Relaxation rate of a facilitated spin chain

In equilibrium the sites of an infinite chain independently hold 0 or 1, with probabilities 1/4 and 3/4. Site i is redrawn at rate 1 if at least one of the sets {i − 1}, {i + 1} and {i + 3} holds only 1's, and is frozen otherwise. Bound the generator's gap Δ.

All bounds are rounded outwards (lower ones down, upper ones up). The percentage width comes from the printed bounds.

Minus the generator is H = Σhᵢ, where hᵢ = g(1 − average over site i), and the rate g depends on the context, which is written with a dot for that site. A site with 111 on its right is always mobile, so that string can spread to free any site, and only constants are invariant.

On 2 free sites (in parentheses) between fixed ones, the nonzero blocks of H are
0(00,01,10,11)001 (and 5 more with this spectrum): [[3,−3,0,0], [−1,4,0,−3], [0,0,3,−3], [0,−1,−1,2]]/4, eigenvalues 0, 1/2, 1, 3/2
0(00,01,10,11)011 (and 8 more with this spectrum): [[6,−3,−3,0], [−1,4,0,−3], [−1,0,4,−3], [0,−1,−1,2]]/4, eigenvalues 0, 1 (×2), 2
0(01,10,11)000: [[3,0,−3], [0,3,−3], [−1,−1,2]]/4, eigenvalues 0, 3/4, 5/4

On 3 free sites, the slowest blocks of H are
0(000,001,010,011,100,101,110,111)001 (and 1 more with this spectrum): [[3,−3,0,0,0,0,0,0], [−1,4,0,−3,0,0,0,0], [0,0,6,−3,0,0,−3,0], [0,−1,−1,5,0,0,0,−3], [0,0,0,0,6,−3,−3,0], [0,0,0,0,−1,4,0,−3], [0,0,−1,0,−1,0,5,−3], [0,0,0,−1,0,−1,−1,3]]/4, characteristic polynomial x(x − 1)(2x − 3)(128x⁵ − 832x⁴ + 2008x³ − 2216x² + 1098x − 189), eigenvalues 0, 0.363, 0.812, 1, 1.18, …
0(000,001,010,011,100,101,110,111)010: [[3,0,−3,0,0,0,0,0], [0,3,0,−3,0,0,0,0], [−1,0,7,−3,0,0,−3,0], [0,−1,−1,5,0,0,0,−3], [0,0,0,0,3,0,−3,0], [0,0,0,0,0,3,0,−3], [0,0,−1,0,−1,0,5,−3], [0,0,0,−1,0,−1,−1,3]]/4, characteristic polynomial x(2x − 1)²(x − 1)(2x − 3)²(2x² − 6x + 3), eigenvalues 0, 1/2 (×2), (3 − √3)/2, 1, 3/2 (×2), …

Upper bounds. A test function Σₓe^(ikx)uₓ gives Δ ≤ f/S, its Dirichlet form over its variance, per site. Below, [w] is 1 where the string w occurs and 0 elsewhere. For u = [0] at k = 0, f sums probability × rate × |change|² over one direction of each move that contributes: (1→0)1 9/16 × 1/4 × 1; 0(1→0)001 9/1024 × 1/4 × 1; 0(1→0)011 27/1024 × 1/4 × 1; 1(1→0)0 9/64 × 1/4 × 1. S is the Fourier sum of the covariances at all distances, and both come from unrounded values. The best few distinct bounds from each length of string, with k the best multiple of π/2 or π/3 for each u:
u | mean | covariance at distance 0, 1, … | k | S | f | Δ ≤
[0] | 1/4 | 3/16 | 0 | 3/16 | 189/1024 | 63/64
[01] | 3/16 | 39/256, −9/256 | π | 57/256 | 261/1024 | 87/76
[11] | 9/16 | 63/256, 27/256 | 0 | 117/256 | 63/128 | 14/13
[101] | 9/64 | 495/4096, −81/4096, 27/4096 | π | 711/4096 | 1485/8192 | 165/158
[111] | 27/64 | 999/4096, 567/4096, 243/4096 | 0 | 2619/4096 | 1539/2048 | 114/97
[1111] | 81/256 | 0.216, 0.137, 0.0779, 0.0334 | 0 | 46737/65536 | 30051/32768 | 742/577
[11111] | 243/1024 | 0.181, 0.122, 0.0772, 0.0438, … | 0 | 0.704 | 0.990 | 1.41
[111111] | 729/4096 | 0.146, 0.102, 0.0684, 0.0434, … | 0 | 0.644 | 0.991 | 1.54
Optimizing u on 2, 3, 7, 9 sites (2, 4, 64, 256 parameters, 0.5 s) gives Δ ≤ 0.981, 0.979, 0.958, 0.957 at k = 0.

Lower bounds. Let εₘ be the least nonzero level of m consecutive terms with the worst fixed boundary. Terms more than 3 apart commute, so their products are ≥ 0, and ‖h‖ ≤ 1. Squaring the block and adding its translates, as Knabe did, then gives Δ ≥ (mεₘ − 3²)/(m − 3), which no length below makes positive. More flexibly, a semidefinite program makes Σᵢⱼhᵢhⱼ/(m − |i − j|) − γΣhᵢ/m + Y⊗1 − 1⊗Y ≥ 0 on the block, where Y acts on the excited states of m − 1 terms, within each class of strings that they connect. Over all translates Y cancels and only distant products are missing, so H² ≥ γH and Δ ≥ γ.
m | largest matrix | εₘ ≥ | that boundary | unknowns in Y | γ | seconds
4 | 16 | 0.2990 | 1…000 | 441 | 0.179 | 0.2
5 | 32 | 0.2639 | 1…000 | 1905 | 0.179 | 2
6 | 64 | 0.2425 | 1…000 | 7905 | 0.179 | 82
7 | 128 | 0.2284 | 1…000 | – | not run | 0.1
8 | 256 | 0.2186 | 1…000 | – | not run | 0.5

What mattered at m = 5. Each version of that inequality is limited by a worst block state (uncertified), whose products at distance 0, 1, … add up to about the best γ, in units of its energy. With Y = 0 it has 10, 27, 32, 23, 8% of its energy on successive terms, whereas Y forces equal shares.
version | % of its energy in the leading contexts | products by distance | γ
Y = 0 | 1·000: 97, 1·100: 2, the rest: 1 | 1.0000, −0.9441, 0.0335, 0.0014, ≈0 | 0.0908
no products beyond distance 3 | 1·000: 97, 1·100: 2, 0·100: 1, the rest: <1 | 1.000, −0.853, 0.031, 0.002 | 0.179
full | 1·000: 97, 1·100: 2, 0·100: 1, the rest: <1 | 1.000, −0.853, 0.031, 0.002, 0.0001 | 0.179

So 0.179 ≤ Δ ≤ 0.957, a width of 81% of the upper bound.